Two bosons on a ring with two barriers

Two bosons (ħ = m = 1) move in the continuum on a ring of circumference 4, with −2 ≤ x ≤ 2, in the potential v(x) = 0.2χ[−1.5, −0.5] + 2χ[0.5, 1.5], where χ is 1 on its interval and 0 elsewhere. They have the Gaussian repulsion w(r) = 2 exp(−4r²) along the chord r = (4/π)|sin(πΔx/4)|. E is the lowest level without flux. What does a flux Φ of half a quantum do?

Bounds, including those on w and one-particle levels, are rounded outwards (lower ones down, upper ones up). Tabulated gaps come from the printed numbers.

The lowest one-particle levels are:
Φ | orbital | free wavenumber | energy to first order in v | certified at least
0 | 1 | 0 | 0 + 0.550 | 0.344
0 | 2, 3 | ±(1/2)π | 1.234 + 0.550 ± 0.350 | 1.403, 2.173
0 | 4, 5 | ±π | 4.935 + 0.550 ± 0 | 5.446, 5.606
½ | 1, 2 | ±(1/4)π | 0.308 + 0.550 ± 0.405 | 0.445, 1.010
Dropping w gives E ≥ 2 × 0.344 = 0.688, and w ≥ w(4/π) ≥ 0.003 raises that to 0.691.

A preliminary trial state gives E ≤ 1.13. Bazley's inequality w ≥ P[P(w + c)⁻¹P]⁻¹P − c holds for any projection P and shift c > 0. If P keeps the orbital products with energy under the cutoff 1.13 + c, all others stay at or above 1.13, and a finite matrix gives the bound. For the orbitals (1,1) alone, ⟨w⟩ ≈ 0.570 would become 1/0.7442 − 1 ≈ 0.344 at c = 1. The cutoff 2.13 keeps (1,1) and (1,2), where 1/(w + 1) ≈ [[0.744, 0], [0, 0.612]]. From unrounded entries and orbital energies, H becomes [[1.0327, 0], [0, 2.3830]], which gives 1.032. The final trial state's main configurations in the first eight orbitals have these uncertified weights.
orbitals | energy | in that matrix's lowest state | in the final trial state
(1,1) | 2 × 0.344 = 0.688 | 1.0000 | 0.9509
(2,2) | 2 × 1.403 = 2.806 | left out | 0.0303
(1,3) | 0.344 + 2.173 = 2.517 | left out | 0.0130
(3,3) | 2 × 2.173 = 4.346 | left out | 0.0049
(2,4) | 1.403 + 5.446 = 6.849 | left out | 0.0003
(4,4) | 2 × 5.446 = 10.892 | left out | 0.0002
all others | – | under 0.0005 | 0.0004

Rayleigh–Ritz gives upper bounds, and gaps are relative to w's effect, 0.439.
c | cutoff | states | lower | upper | gap | time
1 | 2.13 | 2 | 1.03 | 1.26 | 52% | 20 ms
3 | 4.13 | 5 | 1.111 | 1.155 | 10% | 20 ms
10 | 11.13 | 14 | 1.1262 | 1.1295 | 0.75% | 20 ms
30 | 31.13 | 38 | 1.126858 | 1.126940 | 0.019% | 20 ms
So 1.126858 ≤ E ≤ 1.126940. Even without w, the enclosures of the orbital energies would leave a gap of 3.0×10⁻⁵. The trial state has ⟨w⟩ ≈ 0.324 and largest natural occupations 1.926, 0.061, 0.012, under 0.001.

The same method encloses the other state.
state | bound without w | main orbitals and weight | lower | upper | minus E
lowest level at Φ = ½ | 0.890 | (1,1), 91% | 1.400629 | 1.400708 | [0.273689, 0.273850]
The flux raises the ground state by between 0.273689 and 0.273850.

Other repulsions give:
w | ground state at Φ = 0 | at Φ = ½ | shift
0.2 exp(−4r²) | [0.74460, 0.74465] | [0.95619, 0.95622] | [0.21154, 0.21162]
0.5 exp(−4r²) | [0.82258, 0.82263] | [1.04782, 1.04786] | [0.22519, 0.22528]
exp(−4r²) | [0.93893, 0.93899] | [1.18428, 1.18436] | [0.24529, 0.24543]
3 exp(−4r²) | [1.26770, 1.26779] | [1.55581, 1.55586] | [0.28802, 0.28816]